A particle in a convex hexagon

The vertices are A(0, 0), B(3, 0), C(3, 2), D(2, 3), E(1, 3) and F(0, 2). Bound the lowest eigenvalue λ of the continuum −∇² with hard walls.

Bounds are rounded outwards (lower ones down, upper ones up), and mean energies are rounded up. Gaps and errors come from the printed bounds.

Each side has a linear function d that vanishes on it, and a point's distance from it is d/|∇d|.

side | function | length | value at (3/2, 3/2) | length/distance
AB | d₁ = y | 3 | 3/2 | 2
BC | d₂ = 3 − x | 2 | 3/2 | 4/3
CD | d₃ = 5 − x − y | √2 | 2 | 1
DE | d₄ = 3 − y | 1 | 3/2 | 2/3
EF | d₅ = x + 2 − y | √2 | 2 | 1
FA | d₆ = x | 2 | 3/2 | 4/3

The area is S = 8, the perimeter P = 10.828, and the last column adds up to Q = 7.3333. As 2d₁ + d₃ + d₅ = 7, the inradius is R ≤ 7/(2 + √2 + √2) ≤ 1.450. With j = 2.4048255… the first zero of J₀, the classical inequalities for convex regions give:

name | inequality | bound
Hersch | λ ≥ (π/2R)² | 1.173
Makai | λ ≥ (πP/4S)² | 1.130
Faber–Krahn | λ ≥ πj²/S | 2.271
Pólya–Szegő | λ ≤ j²Q/2S | 2.651
Pólya | λ ≤ (πP/2S)² | 4.521

Next, |∇ψ|² = (∂yψ)² + (∂xψ)². The longest chords in these directions are 3×(0, 1) (between E and (1, 0)) and 3×(1, 0) (between F and C). On a chord t×v, the squared derivative along v costs at least π²/t², so λ ≥ π²(1/9 + 1/9) ≥ 2.193.

Barta's bound is the infimum of −∇²φ/φ for a positive φ. With φ = d₁ d₂^0.9 d₃^0.1 d₄^0.9 d₅^0.1 d₆^0.9 that ratio is

0.09/d₂² + 0.18/d₃² + 0.09/d₄² + 0.18/d₅² + 0.09/d₆² + 0.2/(d₁d₃) + 1.8/(d₁d₄) + 0.2/(d₁d₅) − 0.18/(d₂d₃) + 0.18/(d₂d₅) + 1.62/(d₂d₆) − 0.18/(d₃d₄) + 0.18/(d₃d₆) − 0.18/(d₄d₅) − 0.18/(d₅d₆).

Exact Bernstein coefficients on 7 triangles show it to be at least 1.73. At (1.5, 1.5), where d = (1.5, 1.5, 2, 1.5, 2, 1.5), it is 1.743. This bound is below Faber–Krahn's.

Crouzeix–Raviart elements prove λ₂ ≥ 5.86, so Temple's bound is mean − variance/(5.86 − mean). The trial states are d₁d₂d₃d₄d₅d₆ times a polynomial. The mean energy and variance below belong to the polynomial that is best for Temple, and Rayleigh's upper bound has its own.

degree | terms | mean | variance | Temple | Rayleigh | gap/Rayleigh | time
0 | 1 | 3.205 | 6.93 | 0.594 | 3.205 | 81% | 5 ms
1 | 3 | 2.645 | 1.73 | 2.106 | 2.565 | 18% | 6 ms
2 | 6 | 2.905 | 2.205 | 2.158 | 2.466 | 12% | 8 ms
4 | 15 | 3.041 | 2.234 | 2.248 | 2.408 | 6.6% | 10 ms
6 | 28 | 2.951 | 1.95 | 2.280 | 2.395 | 4.8% | 30 ms
8 | 45 | 2.888 | 1.75 | 2.299 | 2.3916 | 3.9% | 50 ms

Lehmann–Goerisch with 471 quintic finite-element functions gives 2.389376 ≤ λ ≤ 2.389387. Measured from the latter, Temple's error at degree 8 is about 41 times Rayleigh's. At F, with 135.0°, ψ grows as r^1.33, but these polynomials as r².